A donor at the centre of a square quantum well

An electron between hard walls at z = 0 and 0.5 has H = ½p² − 1/r, with r measured from z = 0.25 on the axis, in effective atomic units. In the continuum, enclose E, the second level with L_z = 0 that is even about the midplane, measured from 2π².

Bounds are rounded outwards (lower ones down, upper ones up), with the costs Δ rounded down, and θ and the lowest K up. Percentages come from the printed bounds, and the one after “at most” is rounded up.

With ρ the distance in the plane, 1/r ≤ 1/ρ gives the two-dimensional level n = 3/2, E ≥ −2/9.

Subband n is sin(nπz/0.5). The next six subbands of even parity, 3, 5, 7, 9, 11 and 13, cost 8, 24, 48, 80, 120 and 168 times 2π² more than the lowest, or at least Δ = 157, 473, 947, 1579, 2368 and 3316. Hydrogen's ground state gives ⟨1/r⟩ ≤ √(2⟨K⟩) for the whole kinetic energy K. The ratio of that bound to K's excess over the threshold falls as K grows. So in the higher subbands it is greatest at their lowest K, about 178, where it's √356/157 ≤ θ = 0.13. So 0.87Δ is left after the attraction. Let V(ρ) be the elements of 1/r from the lowest subband, with V₁ the diagonal one. Keeping that subband alone, the planar well of depth V₁ bounds E from above. Completing a square with each higher subband's remaining cost gives the deeper well W = V₁ + ΣV²/(0.87Δ), which bounds it from below. The table shows three of the V. Its W sums five, unrounded, and charges the rest of the variance to the sixth Δ.
ρ | 1/ρ | V₁ | V to 3 | V to 5 | V to 7 | variance of 1/r | W | 1/ρ + 0.001
0.02 | 50.0 | 19.3 | −10 | 6.1 | −4.1 | 170 | 20.2 | 50.0
0.04 | 25.0 | 14.1 | −5.6 | 2.5 | −1.3 | 39 | 14.3 | 25.0
0.08 | 12.5 | 9.37 | −2.3 | 0.54 | −0.20 | 5.7 | 9.41 | 12.5
0.2 | 5.00 | 4.61 | −0.39 | −0.011 | −0.010 | 0.15 | 4.61 | 5.00
0.3 | 3.33 | 3.20 | −0.14 | −0.014 | −0.0053 | 0.020 | 3.20 | 3.33
0.6 | 1.67 | 1.65 | −0.021 | −0.0033 | −0.0011 | 4.4e-4 | 1.65 | 1.67
1 | 1.00 | 0.996 | −0.0046 | −8.2e-4 | −2.8e-4 | 2.2e-5 | 0.996 | 1.00
2 | 0.500 | 0.499 | −5.9e-4 | −1.1e-4 | −3.8e-5 | 3.6e-7 | 0.499 | 0.501
5 | 0.200 | 0.200 | −3.8e-5 | −7.0e-6 | −2.5e-6 | 1.5e-9 | 0.200 | 0.201
10 | 0.100 | 0.100 | −4.7e-6 | −8.8e-7 | −3.1e-7 | 2.3e-11 | 0.100 | 0.101
The last column is proved to exceed W, so E ≥ −0.001 − 1²/(2·1.5²) ≥ −0.224, which gains nothing. The mean squared separation along z is 0.25·(1/12 − 0.5/π²) ≈ 0.008168, so far out V₁ ≈ 1/ρ − 0.00408/ρ³.

Fine staircases put V₁'s level between −0.198007 and −0.197720, so E ≤ −0.197720. All the V² add up to the variance of 1/r in the lowest subband, so W's sum can stop after a few terms, with the remainder charged to the next Δ:
terms | next Δ | lower | gap/binding | seconds
0 | 157 | −0.198604 | 0.45% | 0.7
1 | 473 | −0.198416 | 0.35% | 0.6
2 | 947 | −0.198385 | 0.34% | 0.6
3 | 1579 | −0.198376 | 0.33% | 0.7
5 | 3316 | −0.198370 | 0.33% | 0.7
So one subband misses at most 0.33% of the binding energy, which is taken at the upper bound. The staircases' own error is 44% of the last gap.

The one-subband state has ⟨ρ⟩ ≈ 3.92 and ⟨V₁⟩ ≈ 0.379, and ⟨V²⟩/Δ is 0.043/157 ≈ 2.7e-4 for 3, 0.012/473 ≈ 2.5e-5 for 5, 0.0063/947 ≈ 6.7e-6 for 7, 0.0037/1579 ≈ 2.3e-6 for 9 and 0.0025/2368 ≈ 1.1e-6 for 11 (uncertified).

Scaling the whole geometry, with each E measured from its own subband:
width | θ | lower | upper | gap/binding
0.15 | 0.036 | −0.212418 | −0.212232 | 0.088%
0.3 | 0.072 | −0.205476 | −0.205125 | 0.17%
0.4 | 0.096 | −0.201688 | −0.201200 | 0.24%
0.5 | 0.13 | −0.198370 | −0.197720 | 0.33%
0.6 | 0.15 | −0.195414 | −0.194583 | 0.43%